Spectral gap of a quantum graph with 14 vertices and 20 wires

The wires are AC, AH, BD, CE, FJ, GM, IJ, KN of length 1; AB, BL, CD, CF, DI, EH, FI, GJ, JK of length 2; DK, EG, HI of length 3. The Hamiltonian is −d²/dx², with ψ continuous and outgoing slopes that add up to zero at each vertex, so λ₁ = 0. Bound the gap λ₂. Does deleting a wire raise it or lower it?

Bounds are rounded outwards (lower ones down, upper ones up). Percentages and ratios come from the printed bounds.

Cutting BL, GM or KN disconnects the graph, so rearrangement compares it only with an interval of the same length 35 (Nicaise): λ₂ ≥ π²/1225 ≥ 0.00805.

From above, take ψ linear on each wire, with A = 3, B = 7, C = 1, D = 4, E = −2, F = −2, G = −9, H = 1, I = −1, J = −3, K = 0, L = 11, M = −10, N = 0.

wire | ℓ | ∫ψ′² | ∫ψ | ∫ψ²
AB | 2 | 8 | 10 | 158/3
AC | 1 | 4 | 2 | 13/3
AH | 1 | 4 | 2 | 13/3
BD | 1 | 9 | 11/2 | 31
BL | 2 | 8 | 18 | 494/3
CD | 2 | 9/2 | 5 | 14
CE | 1 | 9 | −1/2 | 1
CF | 2 | 9/2 | −1 | 2
DI | 2 | 25/2 | 3 | 26/3
DK | 3 | 16/3 | 6 | 16
EG | 3 | 49/3 | −33/2 | 103
EH | 2 | 9/2 | −1 | 2
FI | 2 | 1/2 | −3 | 14/3
FJ | 1 | 1 | −5/2 | 19/3
GJ | 2 | 18 | −12 | 78
GM | 1 | 1 | −19/2 | 271/3
HI | 3 | 4/3 | 0 | 1
IJ | 1 | 4 | −2 | 13/3
JK | 2 | 9/2 | −3 | 6
KN | 1 | 0 | 0 | 0
all | 35 | 120 | 1/2 | 1783/3

With its mean removed, λ₂ ≤ 120/(1783/3 − (1/2)²/35) = 50400/249617 ≤ 0.2020.

On all such functions, ∫ψ′² − 0.18∫ψ² has the diagonal (2.26, 1.7, 2.64, 1.853, 1.473, 1.7, 1.473, 1.473, 1.853, 2.64, 1.473, 0.38, 0.94, 0.94) and the off-diagonals −1.03 for ℓ = 1, −0.56 for ℓ = 2 and −0.4233 for ℓ = 3. Of its pivots 2.26, 1.56, 2.13, 0.925, 0.841, 1.37, 1.24, −0.830, 3.00, 2.05, 1.40, 0.177, 0.104, 0.155, one is negative, so these functions' gap exceeds 0.18. The rest of a general ψ vanishes at the vertices, adds its energy without a cross term, and costs at least π²/9. By Cauchy–Schwarz, 1/λ₂ ≤ 1/0.18 + 9/π², so λ₂ ≥ 0.1546. Dividing the wires into equal elements, the same two arguments give:

length | nodes | lower | upper | width/upper | time
1 | 29 | 0.1867 | 0.1904 | 1.9% | 2 ms
1/2 | 64 | 0.18728 | 0.18818 | 0.48% | 6 ms
1/4 | 134 | 0.18740 | 0.18763 | 0.12% | 20 ms
1/8 | 274 | 0.187431 | 0.187488 | 0.030% | 70 ms

On a wire of length ℓ, a solution of energy k² is fixed by its end values, which allows an exact count. The number of levels below k² is Σ⌊kℓ/π⌋ plus the number of negative Gaussian pivots of the vertex matrix with diagonal Σ cot kℓ and off-diagonals −1/sin kℓ.

Here every kℓ is below π, so only the pivots count.

k | pivots, A to N | count
0.43294 | 5.18, 3.53, 4.83, 1.92, 1.74, 2.97, 2.59, −3.49, 5.90, 4.14, 3.00, 0.318, 0.0052, 0.0028 | 1
0.43295 | 5.18, 3.53, 4.83, 1.92, 1.74, 2.97, 2.59, −3.49, 5.90, 4.14, 3.00, 0.318, 0.0050, −0.0031 | 2

The count alone gives 0.1874370 ≤ λ₂ ≤ 0.1874458, and its lower bound is 23 times the first one.

Deleting a wire removes both a connection and some length. The same count is repeated for each wire that lies on a loop.

deleted | trial ψ at its vertices | new λ₂ ≥ | new λ₂ ≤ | change of midpoint
EG | −2, −9 | 0.15200 | 0.15201 | −19%
GJ | −9, −3 | 0.10259 | 0.10260 | −45%
DI | 4, −1 | 0.15345 | 0.15346 | −18%
AB | 3, 7 | 0.14862 | 0.14863 | −21%
DK | 4, 0 | 0.14890 | 0.14891 | −21%
BD | 7, 4 | 0.10530 | 0.10531 | −44%
CD | 1, 4 | 0.16083 | 0.16084 | −14%
CE | 1, −2 | 0.14248 | 0.14249 | −24%
CF | 1, −2 | 0.16457 | 0.16458 | −12%
EH | −2, 1 | 0.17524 | 0.17525 | −6.5%
JK | −3, 0 | 0.11322 | 0.11323 | −40%
AC | 3, 1 | 0.17221 | 0.17222 | −8.1%
AH | 3, 1 | 0.16525 | 0.16526 | −12%
HI | 1, −1 | 0.18088 | 0.18089 | −3.5%
IJ | −1, −3 | 0.16290 | 0.16291 | −13%
FI | −2, −1 | 0.18681 | 0.18682 | −0.33%
FJ | −2, −3 | 0.17890 | 0.17891 | −4.6%

Among these, the largest fall is 45%, for GJ.